Anisotropic four-photon Rabi model with a Stark term and a Kerr term: lowest level of a sector

A doublet (σz = ±1, σ₊ = σ₋† = |↑⟩⟨↓|) couples to an untruncated oscillator a. In units of a's quantum,
H = a†a + 0.1σz − 0.5σz a†a + 0.25a†²a² + 0.05(a⁴σ₊ + a†⁴σ₋) + 0.01(a†⁴σ₊ + a⁴σ₋).
Enclose the lowest energy E among the states that H connects to |0,↓⟩ (no quanta).

Bounds and percentage ranges are rounded outwards (lower ends down, upper ends up). Gaps, misses and percentage errors come from the printed numbers.

a⁴σ₊ annihilates |0,↓⟩, and a†⁴σ₊ and a†⁴σ₋ alternately generate |0,↓⟩, |4,↑⟩, |8,↓⟩, |12,↑⟩, |16,↓⟩, …. In this chain d(n) = ⟨n|H|n⟩ and β(n) = ⟨n−1|H|n⟩², counting sites from 0.
|8j,↓⟩: d(2j) = 8j − 0.1 + 0.5(8j) + 0.25(8j)(8j−1) = 16j² + 10j − 0.1, β(2j) = 0.0025(8j)(8j−1)(8j−2)(8j−3).
|8j+4,↑⟩: d(2j+1) = (8j+4) + 0.1 − 0.5(8j+4) + 0.25(8j+4)(8j+3) = 16j² + 18j + 5.1, β(2j+1) = 0.0001(8j+4)(8j+3)(8j+2)(8j+1).
Thus d = −0.1, 5.1, 25.9, 39.1, 83.9, 105.1, 173.9, 203.1, … and β = 0, 0.0024, 4.2, 1.188, 109.2, 11.628, 637.56, 49.14, ….

For any weight q > 0, a link can lower the energy by at most qψ(n)² + (β/q)ψ(n−1)², by a completed square. So H ≥ diag R, with R(n) = d(n) − q(n) − β(n+1)/q(n+1) and q(0) = 0. The weights q(2j) = 0.2(8j)(8j−1) and q(2j+1) = 0.2(8j+4)(8j+3) give
R(2j) = 16j² + 10j − 0.1 − 0.2(8j)(8j−1) − 0.0005(8j+2)(8j+1) = 3.168j² + 11.588j − 0.101,
R(2j+1) = 16j² + 18j + 5.1 − 0.2(8j+4)(8j+3) − 0.0125(8j+6)(8j+5) = 2.4j² + 5.7j + 2.325.
So R = −0.101, 2.325, 14.655, 10.425, 35.747, … and E ≥ R(0) = −0.101.

Now keep sites 0 to 3 exact. Beyond site 3, R(n) ≥ R(5) = 23.325 ≥ x = −0.1006, so there the pivots of H − x, eliminated inwards by p(n) = d(n) − x − β(n+1)/p(n+1), are at least q(n). From q(4) = 48, rounding down:
p(3): 39.2006 − 109.2/48 → 36.9256
p(2): 26.0006 − 1.188/36.9256 → 25.9684
p(1): 5.2006 − 4.2/25.9684 → 5.0388
p(0): 0.0006 − 0.0024/5.0388 → 0.0001
All are positive, so E ≥ −0.1006. The state ψ = (100, −1) has Σψ² = 10001 and Σdψ² = −1000 + 5.1 = −994.9, and the links subtract 2(100√0.0024) ≥ 9.7, so ⟨H⟩ ≤ (−994.9 − 9.7)/10001 ≤ −0.1004.

The coupling lowers the level by S = d(0) − E ≈ 4.76e-4. Each row is a separate certificate, whose pivots keep more digits than the worked ones.
last site kept | lower (pivots) | upper (chain cut there) | gap/S | time
1 | −0.100498 | −0.100461 | 0.078 | 4 ms
2 | −0.100476318 | −0.100476290 | 5.9e-5 | 6 ms
3 | −0.1004763095 | −0.1004763083 | 2.5e-6 | 5 ms

The bound −0.101 misses by 110% of S, of which 45% is ⟨R⟩ − R(0) and 55% the dropped squares. Uncertified, ⟨a†a⟩ ≈ 3.83e-4 and ⟨σz⟩ ≈ −1.000.

Second-order perturbation theory about site 0 gives −0.1 − 0.0024/5.2 ≈ −0.100461538, which is too high by 3.1% of S. Fourth order adds (0.0024/5.2²)(0.0024/5.2 − 4.2/26) ≈ −0.000014297, and the sum, −0.100475835, is too high by 0.099% to 0.10% of S. Without the odd links (rotating-wave approximation) the lowest level is the unpaired |0,↓⟩, at −0.1, which is too high by 100% of S.

With the couplings scaled by λ, new round weights, and the miss and S taken from each row's upper bound:
λ | bound from the least R | E | its miss/S
0.25 | −0.1001000 | [−0.1000290, −0.1000289] | 246%
0.5 | −0.100250 | [−0.100117, −0.100116] | 116%
1.5 | −0.10225 | [−0.10112, −0.10111] | 103%
2 | −0.10400 | [−0.10211, −0.10210] | 90%
3 | −0.11440 | [−0.10580, −0.10579] | 149%